Adding strictly correlated electrons to 7 sites of a body-centred cubic lattice

A finite lattice model has any number of electrons, at most one per site. With coordinates in units of 1/√3, the sites are A (2,1,0), B (2,3,0), C (3,0,1), D (1,2,1), E (3,2,1), F (0,1,2), G (2,1,2). The screened pair energy 100 exp(−r/5)/r is rounded to w = 82, 69, 44, 36, 34 at squared distances r² = 1, 4/3, 8/3, 11/3, 4. For 0 ≤ x ≤ 0.9 the mean occupations are ρ = A 0.5, B 0.8, C x, D 0.1 + x, E 0.9, F 0.5, G 0.8. A plan is a mixture of configurations (lists of occupied sites) with these means, and V(x) is the least mean repulsion of any plan.

The pair energies are
   B  C  D  E  F  G
A 69 82 82 82 44 69
B    36 82 82 34 44
C       44 69 36 82
D          69 82 82
E             36 82
F                69

Lower bounds. For a potential u on the sites, let c be the least of repulsion minus summed u over the 128 configurations. Averaging over a plan gives V(x) ≥ c + Σ u_i ρ_i(x), a line of slope u_C + u_D. Each u below is optimal at the stated x, and a configuration that attains c is in brackets.
1. At x = 0, u = (220, 195, 166, 220, 246, 139, 220) has c = 347 − 800 = −453 (ABEF) and Σuρ = 754.9 + 386x, so V ≥ 301.9 + 386x.
2. At x = 0.9, u = (374, 303, 303, 389, 374, 257, 374) has c = 929 − 2000 = −1071 (ABCDEF) and Σuρ = 1232.6 + 692x, so V ≥ 161.6 + 692x.
3. Lines 1 and 2 cross at x ≈ 0.46, where u = (272, 247, 231, 290, 302, 188, 290) has c = 611 − 1299 = −688 (ABEFG) and Σuρ = 960.4 + 521x, so V ≥ 272.4 + 521x.
4. Lines 1 and 3 cross at x ≈ 0.22, where u = (264, 234, 216, 272, 282, 183, 270) has c = 611 − 1233 = −622 (ABEFG) and Σuρ = 907.7 + 488x, so V ≥ 285.7 + 488x.
5. Lines 2 and 3 cross at x ≈ 0.65, where u = (308, 252, 262, 334, 308, 227, 329) has c = 672 − 1485 = −813 (ABCDG) and Σuρ = 1042.9 + 596x, so V ≥ 229.9 + 596x.
6. Lines 1 and 4 cross at x ≈ 0.16, where u = (233, 203, 179, 241, 251, 152, 233) has c = 347 − 839 = −492 (ABEF) and Σuρ = 791.3 + 420x, so V ≥ 299.3 + 420x.
7. Lines 3 and 4 cross at x ≈ 0.40, where u = (264, 239, 223, 282, 294, 188, 282) has c = 611 − 1267 = −656 (ABEFG) and Σuρ = 935.6 + 505x, so V ≥ 279.6 + 505x.
8. Lines 3 and 5 cross at x ≈ 0.57, where u = (297, 247, 256, 297, 302, 195, 297) has c = 570 − 1297 = −727 (ABCEF) and Σuρ = 982.7 + 553x, so V ≥ 255.7 + 553x.
9. Lines 2 and 5 cross at x ≈ 0.71, where u = (359, 303, 288, 389, 359, 257, 359) has c = 929 − 1955 = −1026 (ABCDEF) and Σuρ = 1199.6 + 677x, so V ≥ 173.6 + 677x.
10. Lines 1 and 6 cross at x ≈ 0.08, where u = (228, 195, 174, 228, 246, 147, 228) has c = 347 − 816 = −469 (ABEF) and Σuρ = 770.1 + 402x, so V ≥ 301.1 + 402x.
11. Lines 4 and 7 cross at x ≈ 0.36, where u = (264, 234, 223, 272, 289, 183, 277) has c = 611 − 1247 = −636 (ABEFG) and Σuρ = 919.6 + 495x, so V ≥ 283.6 + 495x.
12. Lines 3 and 8 cross at x ≈ 0.52, where u = (290, 247, 249, 290, 302, 188, 290) has c = 570 − 1276 = −706 (ABCEF) and Σuρ = 969.4 + 539x, so V ≥ 263.4 + 539x.
13. Lines 5 and 9 cross at x ≈ 0.70, where u = (312, 256, 262, 342, 312, 231, 333) has c = 672 − 1505 = −833 (ABCDG) and Σuρ = 1057.7 + 604x, so V ≥ 224.7 + 604x.

Upper bounds. At both ends, and wherever the highest line changes, a plan attains it:
x = 0: 0.4 BEFG + 0.1 ABEF + 0.1 ABEG + 0.1 ABG + 0.1 ADE + 0.1 AEG + 0.1 BEG costs 0.4·347 + 0.1·347 + 0.1·428 + 0.1·182 + 0.1·233 + 0.1·233 + 0.1·208 = 301.9.
Lines 1 and 10, x = 0.8/16 = 0.05: 0.45 BEFG + 0.2 ABEG + 0.15 ADE + 0.1 ABG + 0.05 AEG + 0.05 BCEF costs 0.45·347 + 0.2·428 + 0.15·233 + 0.1·182 + 0.05·233 + 0.05·293 = 321.2.
Lines 10 and 6, x = 1.8/18 = 0.1: 0.3 ABEG + 0.3 BEFG + 0.1 ABFG + 0.1 ADE + 0.1 BCEF + 0.1 DEG costs 0.3·428 + 0.3·347 + 0.1·329 + 0.1·233 + 0.1·293 + 0.1·233 = 341.3.
Lines 6 and 4, x = 13.6/68 = 0.2: 0.3 BEFG + 0.2 ABEG + 0.2 ADEG + 0.1 ABFG + 0.1 BCDE + 0.1 BCEF costs 0.3·347 + 0.2·428 + 0.2·466 + 0.1·329 + 0.1·382 + 0.1·293 = 383.3.
Lines 4 and 11, x = 2.1/7 = 0.3: 0.2 ABEFG + 0.2 ADEG + 0.2 BEFG + 0.1 ABEG + 0.1 BCDE + 0.1 BCDG + 0.1 BCEF costs 0.2·611 + 0.2·466 + 0.2·347 + 0.1·428 + 0.1·382 + 0.1·370 + 0.1·293 = 432.1.
Lines 11 and 7, x = 4/10 = 0.4: 0.3 ABEFG + 0.2 ADEG + 0.2 BCDE + 0.1 BCDG + 0.1 BCEFG + 0.1 BEFG costs 0.3·611 + 0.2·466 + 0.2·382 + 0.1·370 + 0.1·570 + 0.1·347 = 481.6.
Lines 7 and 3, x = 7.2/16 = 0.45: 0.3 ABEFG + 0.2 ADEG + 0.15 BCDE + 0.15 BCEFG + 0.1 BCDG + 0.05 BCDEF + 0.05 BDEG costs 0.3·611 + 0.2·466 + 0.15·382 + 0.15·570 + 0.1·370 + 0.05·570 + 0.05·441 = 506.85.
Lines 3 and 12, x = 9/18 = 0.5: 0.3 ABEFG + 0.2 ADEG + 0.1 BCDE + 0.1 BCDEF + 0.1 BCDEG + 0.1 BCDG + 0.1 BCEFG costs 0.3·611 + 0.2·466 + 0.1·382 + 0.1·570 + 0.1·672 + 0.1·370 + 0.1·570 = 532.9.
Lines 12 and 8, x = 7.7/14 = 0.55: 0.25 ABEFG + 0.2 ADEG + 0.2 BCDEG + 0.15 BCDEF + 0.1 BCDG + 0.05 ABCEF + 0.05 BCEFG costs 0.25·611 + 0.2·466 + 0.2·672 + 0.15·570 + 0.1·370 + 0.05·570 + 0.05·570 = 559.85.
Lines 8 and 5, x = 25.8/43 = 0.6: 0.3 BCDEG + 0.2 ABEFG + 0.2 ADEG + 0.2 BCDEF + 0.1 ABCFG costs 0.3·672 + 0.2·611 + 0.2·466 + 0.2·570 + 0.1·565 = 587.5.
Lines 5 and 13, x = 5.2/8 = 0.65: 0.35 BCDEG + 0.25 ABEFG + 0.1 ACDEF + 0.1 ADEG + 0.1 BCDEF + 0.05 ABCDG + 0.05 BCDFG costs 0.35·672 + 0.25·611 + 0.1·626 + 0.1·466 + 0.1·570 + 0.05·672 + 0.05·591 = 617.3.
Lines 13 and 9, x = 51.1/73 = 0.7: 0.4 BCDEG + 0.2 ABEFG + 0.1 ABCDG + 0.1 ACDEF + 0.1 ADEFG + 0.1 BCDEF costs 0.4·672 + 0.2·611 + 0.1·672 + 0.1·626 + 0.1·697 + 0.1·570 = 647.5.
Lines 9 and 2, x = 12/15 = 0.8: 0.3 BCDEG + 0.2 ACDEF + 0.2 BCDEFG + 0.1 ABCDG + 0.1 ABDEG + 0.1 ABEFG costs 0.3·672 + 0.2·626 + 0.2·929 + 0.1·672 + 0.1·743 + 0.1·611 = 715.2.
x = 0.9: 0.3 BCDEFG + 0.2 BCDEG + 0.1 ABCDEF + 0.1 ABCDG + 0.1 ABDEG + 0.1 ACDEF + 0.1 ACDEG costs 0.3·929 + 0.2·672 + 0.1·929 + 0.1·672 + 0.1·743 + 0.1·626 + 0.1·743 = 784.4.
Mixing neighbouring plans attains it in between, so V is exact throughout. Its greatest sag below its end-to-end chord is 37.06, and relative to that the largest gap was 87% with 2 lines, 16% with 3 or 4, 7.6% with 5, 3.9% with 6 or 7, 3.6% with 8, 1.1% with 9 to 11 and 0.97% with 12.

At a kink two potentials are optimal, so their difference stops a combination of counts n from fluctuating:
x | slope | in every optimal plan
0.05 | 386 → 402 | n(ACDFG) = 2
0.1 | 402 → 420 | 13n(D) + 8n(B) + 5n(ACEFG) = 23, and also n(BD) = 1
0.2 | 420 → 488 | 37n(CG) + 31n(ABDEF) = 130
0.3 | 488 → 495 | n(CEG) = 2
0.4 | 495 → 505 | 2n(D) + n(BEFG) = 4
0.45 | 505 → 521 | n(ABCDEG) = 4
0.5 | 521 → 539 | n(AC) = 1
0.55 | 539 → 553 | n(ACDFG) = 3
0.6 | 553 → 596 | 37n(D) + 32n(FG) + 11n(A) + 6n(CE) + 5n(B) = 86, and also n(ABD) = 2
0.65 | 596 → 604 | 2n(D) + n(ABEFG) = 5
0.7 | 604 → 677 | 47n(ABDE) + 26n(CFG) = 193
0.8 | 677 → 692 | n(ACEG) = 3
For any bias b between 604 and 677, V(x) − bx is least at x = 0.7. Of the slope's overall rise of 306, the kinks where the total number is sharp carry 68 at x = 0.2 (four electrons) and 73 at x = 0.7 (five electrons).